The occupation of π₅ in 1,4-cyclohexadiene from energy bounds alone

1,4-Cyclohexadiene, C₆H₈, has the SMILES C1=CCC=CC1, whose order numbers its heavy atoms. Its heavy atoms are held planar, with these (x, y, z) in Å and their images under x → −x, y → −y and z → −z: C1 (0, −1.26, −0.67), C3 (0, 0, 1.50), H on C3 (−0.87, 0, 2.18). The other hydrogens lie on the outer bisectors, with C–H = 1.09 Å. π means odd in x. Ĥ is the Coulomb Hamiltonian of 8 π electrons (36 more are frozen) in 8 orbitals: π₁² π₂² π₃² π₄² of Hartree–Fock (RHF) in cc-pVDZ, and the 4 virtual π combinations closest to the STO-3G space. Its rounded integrals define a finite-basis problem, not the continuum one. Energies are in mEh, with totals counted from E(RHF) = −231.852 Eh. The Fock levels are π₁ −591 (33% on H), π₂ −557 (45% on H), π₃ −359, π₄ −329, π₅ 288, π₆ 294, π₇ 639 (48% on H) and π₈ 683 (40% on H). Percentages are uncertified weights of orbitals on atoms (all H together) and, below, of vectors in excitations i → a of the RHF determinant (only the largest are listed).

ψ is the lowest of 480 ¹Ag states (in D₂h), and A is the occupation of π₅, the number of electrons in that orbital. Operators are projected on these states. Enclose ⟨A⟩ in ψ from the concavity of the lowest energy of Ĥ + λA, using a sharp floor under the second level and these trial states, found anew at each λ in fixed orbitals: configuration interaction truncated by excitation rank. Bounds are rounded outwards. Widths are taken from the printed bounds; other table entries, intermediate steps and diagnostics use unrounded values.

As exceptions, the worked example's bounds on ⟨A⟩, its δ, each λ* and ratios quoted in the text come from the printed numbers. The Ritz bound U is rounded up, and Temple's L down.

The RHF value is 0. A's spectrum lies between A₋ = 0 and A₊ = 2. With ψ as a trial state, the lowest ¹Ag level of Ĥ + λA obeys E₀(λ) ≤ E₀(0) + λ⟨A⟩. So ⟨A⟩ is enclosed by a Ritz bound U ≥ E₀(0) and Temple's L = E − σ²/(β − E) ≤ E₀(±λ), where E and σ are a trial state's mean energy and spread. β is the second level (at λ = 0, 23% π₃ π₄ → π₅ π₆) rounded down, and is proved by an untimed Cholesky factorization after lifting the lowest state. λ is in mEh.

CISDT (153 functions) has U = −65.1. At λ = 500, L = −49.90 − 59.604²/(566 + 49.90) ≈ −55.7, so ⟨A⟩ ≥ (−55.7 + 65.1)/500 ≈ 0.01. At λ = −100, L = −71.85 − 84.323²/(257 + 71.85) ≈ −93.5, so ⟨A⟩ ≤ (−65.1 + 93.5)/100 ≈ 0.29.
λ | E | σ | β | L | ⟨A⟩
−500 | −397.7 | 155 | −301 | −647.1 | ≤ 1.17
−200 | −82.3 | 96.3 | 113 | −129.8 | ≤ 0.33
−100 | −71.8 | 84.3 | 257 | −93.5 | ≤ 0.29
−50 | −68.2 | 80.1 | 317 | −84.9 | ≤ 0.40
−20 | −66.3 | 78.0 | 350 | −81.0 | ≤ 0.80
0 | −65.2 | 76.7 | 370 | −78.8 | –
100 | −60.5 | 71.4 | 448 | −70.5 | ≥ −0.06
200 | −56.9 | 67.4 | 498 | −65.1 | ≥ 0.00
500 | −49.9 | 59.6 | 566 | −55.7 | ≥ 0.01
1000 | −43.7 | 52.9 | 600 | −48.1 | ≥ 0.01
2000 | −37.9 | 46.9 | 620 | −41.3 | ≥ 0.01

Summed over excited states, the uncertified curvature −E₀″(0) is χ = 2×0.235²/711 (42% π₃ π₄ → π₅ π₆) + 2×0.0900²/770 (33% π₄ → π₇) + 2×0.0616²/834 (29% π₃² → π₅²) + 2×0.115²/903 (16% π₁ π₄ → π₅²) + … ≈ 0.000232. If the uncertainty δ = U − L(0) = 13.7 and χ stayed constant, ±λ would give a width of 2δ/λ + χλ, which is least, 0.16, at λ* = √(27.4/0.000232) ≈ 340. At the two best λ, though, E − L is 5.8 and 22. Of the actual 0.28, rounding aside, about 69% comes from the errors of L, 17% from curvature and the rest from the error of U. Upper bounds E cannot replace L: doing so at λ = ±50 would claim [0.0508, 0.0602], and miss the true 0.0635.

For each trial space, trying round λ in a range set by λ*, the excitation gap and A's spread, and with the width in units of 0.0635, the distance from RHF's 0 to the uncertified true 0.0635:
trial | dimension | ms each | δ | λ* | best λ tried | lower | upper | width
RHF | 1 | <0.1 | 180 | 1200 | 2000, −100 | A₋ | A₊ | 31
CISD | 49 | 0.5 | 14 | 350 | 500, −100 | 0.01 | 0.29 | 4.4
CISDT | 153 | 2 | 14 | 340 | 500, −100 | 0.01 | 0.29 | 4.4
CISDTQ | 327 | 9 | 0.32 | 53 | ±50 | 0.052 | 0.079 | 0.43
CISDTQ5 | 431 | 19 | 0.30 | 51 | ±50 | 0.053 | 0.078 | 0.39
CISDTQ56 | 475 | 27 | 0.0017 | 3.8 | ±5 | 0.0625 | 0.0644 | 0.030

From CISDT to CISDTQ56, δ shrinks 8200-fold and the width 150-fold. The largest changes of occupation from RHF are π₁ −0.017, π₃ −0.069, π₄ −0.060, π₅ +0.063 and π₆ +0.069 (uncertified).